Two spinless fermions in a lattice of five wells, in one dimension

Two spinless fermions (ħ = m = 1) move in the continuum between hard walls at x = ±10, in the potential v(x) = −0.5 cos(πx/2). They have the Rydberg-dressed repulsion w(r) = 1/[1 + (r/2)⁶]. E is the lowest level, and E′ the second level.

Bounds, including those on one-particle levels, are rounded outwards (lower ones down, upper ones up). Gaps come from the printed numbers.

The lowest one-particle levels are:
orbital | free wavenumber | energy to first order in v | certified at least
1 | (1/20)π | 0.01234 + 0 | −0.08588
2 | (1/10)π | 0.04935 + 0 | −0.05983
3 | (3/20)π | 0.11103 + 0 | −0.02148
4 | (1/5)π | 0.19739 + 0 | 0.01755
5 | (1/4)π | 0.30843 − 0.25000 | 0.03554
6 | (3/10)π | 0.44413 + 0 | 0.57260
Dropping w gives E ≥ −0.08588 − 0.05983 = −0.14571.

A preliminary trial state gives E ≤ −0.13. Bazley's inequality w ≥ P[P(w + c)⁻¹P]⁻¹P − c holds for any projection P and shift c > 0. If P keeps the orbital products with energy under the cutoff −0.13 + c, all others stay at or above −0.13, and a finite matrix gives the bound. For the orbitals (1,2) alone, ⟨w⟩ ≈ 0.209 − 0.190 ≈ 0.019 would become 1/43.20 − 0.02 ≈ 0.003 at c = 0.02. The cutoff −0.11 keeps one state and gives −0.143. The final trial state's main configurations in the first eight orbitals have these uncertified weights.
orbitals | energy | in that matrix's lowest state | in the final trial state
(1,2) | −0.08588 − 0.05983 = −0.14571 | 1.0000 | 0.9507
(2,3) | −0.05983 − 0.02148 = −0.08131 | left out | 0.0375
(3,4) | −0.02148 + 0.01755 = −0.00393 | left out | 0.0042
(1,4) | −0.08588 + 0.01755 = −0.06833 | left out | 0.0036
(2,5) | −0.05983 + 0.03554 = −0.02429 | left out | 0.0018
(4,5) | 0.01755 + 0.03554 = 0.05309 | left out | 0.0010
(5,6) | 0.03554 + 0.57260 = 0.60814 | left out | 0.0006
all others | – | under 0.0005 | 0.0006

Rayleigh–Ritz gives upper bounds, and gaps are relative to w's effect, 0.00933.
c | cutoff | states | lower | upper | gap | time
0.02 | −0.11 | 1 | −0.143 | −0.126 | 182% | 60 ms
0.05 | −0.08 | 3 | −0.1407 | −0.1330 | 83% | 50 ms
0.15 | 0.02 | 9 | −0.1388 | −0.1348 | 43% | 50 ms
1 | 0.87 | 24 | −0.13655 | −0.13610 | 4.8% | 60 ms
3 | 2.87 | 81 | −0.136400 | −0.136385 | 0.16% | 70 ms
At the fixed cutoff 0.87, c = 0.05 gives −0.13825, c = 0.5 gives −0.13683, c = 1 gives −0.13655 and c = 1.1 gives only the omitted states' 0.87 − 1.1 = −0.23. Altogether −0.136400 ≤ E ≤ −0.136385.

The same method encloses the other states.
state | bound without w | main orbitals and weight | lower | upper | minus E
second level | −0.10736 | (1,3), 89% | −0.0906106 | −0.0906099 | [0.0457744, 0.0457901]
third level | −0.08131 | (2,3), 85% | −0.0622166 | −0.0622157 | [0.0741684, 0.0741843]

Other repulsions give:
w | E | E′ − E
0.1/[1 + (r/2)⁶] | [−0.14398, −0.14397] | [0.03973, 0.03975]
0.25/[1 + (r/2)⁶] | [−0.14194, −0.14193] | [0.04144, 0.04146]
0.5/[1 + (r/2)⁶] | [−0.13947, −0.13946] | [0.04346, 0.04349]
1.5/[1 + (r/2)⁶] | [−0.13450, −0.13449] | [0.04697, 0.04699]